Glauber dynamics of a lattice gas on the anisotropic honeycomb lattice

Every site of the anisotropic honeycomb lattice (each site has 2 zigzag bonds and 1 vertical bond) has a particle (●) or none (○). A configuration's weight has a factor 1/3 per zigzag bond with both ends occupied, 0 per vertical bond with both ends occupied and 2 per particle. At rate 1 each site is redrawn given the rest. Bound the generator's least nonzero decay rate Δ, for all large periodic systems whose sides are multiples of 6 cells.

All bounds and ranges are rounded outwards (lower limits down, upper ones up). The percentage width comes from the printed bounds.

Dobrushin's bound. A one-site difference between two coupled copies heals at rate 1. It spreads to a neighbour no faster than its influence, the total variation by which it changes that neighbour's law. So Δ ≥ 1 − Σ influence. Throughout, outside neighbours are treated as independent, even if shared or adjacent, which only adds cases. A site's law, as one neighbour (the partner) changes, with one row for each value of its odds:
other neighbours | odds ●:○ without the partner | P(●) if the partner is ●, ○ | influence
zigzag bond:
zigzag ●, vertical ● | 0:1 | 0, 0 | 0
zigzag ●, vertical ○ | 2:3 | 2/11, 2/5 | 12/55
zigzag ○, vertical ○ | 2:1 | 2/5, 2/3 | 4/15
vertical bond:
zigzag ●● | 2:9 | 0, 2/11 | 2/11
zigzag ●○ | 2:3 | 0, 2/5 | 2/5
zigzag ○○ | 2:1 | 0, 2/3 | 2/3
Here 1 − (2·4/15 + 1·2/3) is −1/5, so it fails.

Pairs. Minus the generator is a sum H of projectors hₓ = 1 − (conditional average over site x), which commute unless adjacent, so H² ≥ H + Σ{h,h′} over bonds. Also {h,h′} ≥ −c(h + h′), with c the two sites' maximal correlation given the rest. The largest distinct values:
bond | their odds without each other | joint weights | c²
zigzag | 2:1, 2:1 | [[4,6], [6,3]] | 24²/(10·9·10·9) = 16/225
vertical | 2:1, 2:1 | [[0,2], [2,1]] | 4²/(2·3·2·3) = 4/9
So the largest c on each bond equals the largest influence, and this gains nothing on Dobrushin.

The coefficient of h may depend on the other sites, which h leaves alone. An exact check shows {h,h′} + ah + a′h′ ≥ 0 with these a, listed by the site's odds without its partner, for partner ●, ○ (a dash where h vanishes):
zigzag bond: 2:3 → 0.386, 0.184; 2:1 → 0.37, 0.144
vertical bond: 2:9 → –, 0.182; 2:3 → –, 0.401; 2:1 → –, 0.667
Over its bonds, a site's a add up to 2·0.386 + 0.182 = 0.954 amid zigzag ●●, vertical ○; 0.184 + 0.37 + 0.401 = 0.955 amid zigzag ●○, vertical ○; 2·0.144 + 0.667 = 0.955 amid zigzag ○○, vertical ○. The largest possible sum is 0.955, so Δ ≥ 0.045.

Clusters. A semidefinite program shares the products in H² among the bonds and the connected sets of k sites, so that each set's Σb{h,h′} + Σah is ≥ 0 for every boundary. Then Δ ≥ 1 − Σa, summed over the sets that contain a site.
k | shapes | boundary cases | Δ ≥ (each a constant) | Δ ≥ (each a depends on the neighbours) | unknowns in the latter | seconds
2 | 2 | 11 | fails (≈ −0.20) | 0.0467 | 7 | 0.02
3 | 2 | 40 | 0.0152 | 0.128 | 30 | 0.06
4 | 5 | 127 | 0.0968 | 0.159 | 77 | 0.4
5 | 8 | 454 | 0.122 | 0.167 | 207 | 4
Without the positive products of non-neighbours, k = 5 gives 0.103.

Upper bound. Δ ≤ ⟨H²⟩/⟨H⟩ for any test function. Take Σεₓuₓ, with u = 1, 0 on ●, ○ and ε alternating in sign. With dₓ = hₓuₓ, the ratio is 1 + 2Σ_bonds Re(ε*ε′)⟨dd′⟩/Σ_sites |ε|²⟨d²⟩. Each average lies between its extremes over all boundary conditions of a surrounding patch:
patch | ⟨d²⟩ | ⟨dd′⟩ zigzag | ⟨dd′⟩ vertical | Δ ≤
6 sites (0.01 s) | 0.094 to 0.21 | 0.0114 to 0.0507 | 0.0495 to 0.0889 | 0.656
10 sites (0.02 s) | 0.096 to 0.178 | 0.0119 to 0.0414 | 0.0524 to 0.0851 | 0.572
14 sites (0.03 s) | 0.101 to 0.174 | 0.0125 to 0.0308 | 0.0568 to 0.0721 | 0.530
20 sites (0.5 s) | 0.131 to 0.17 | 0.0163 to 0.0291 | 0.0603 to 0.0721 | 0.454
Per cell, the last is 1 + (−4·0.0163 − 2·0.0603)/(2·0.17). So 0.167 ≤ Δ ≤ 0.454, a width of 63% of the upper bound.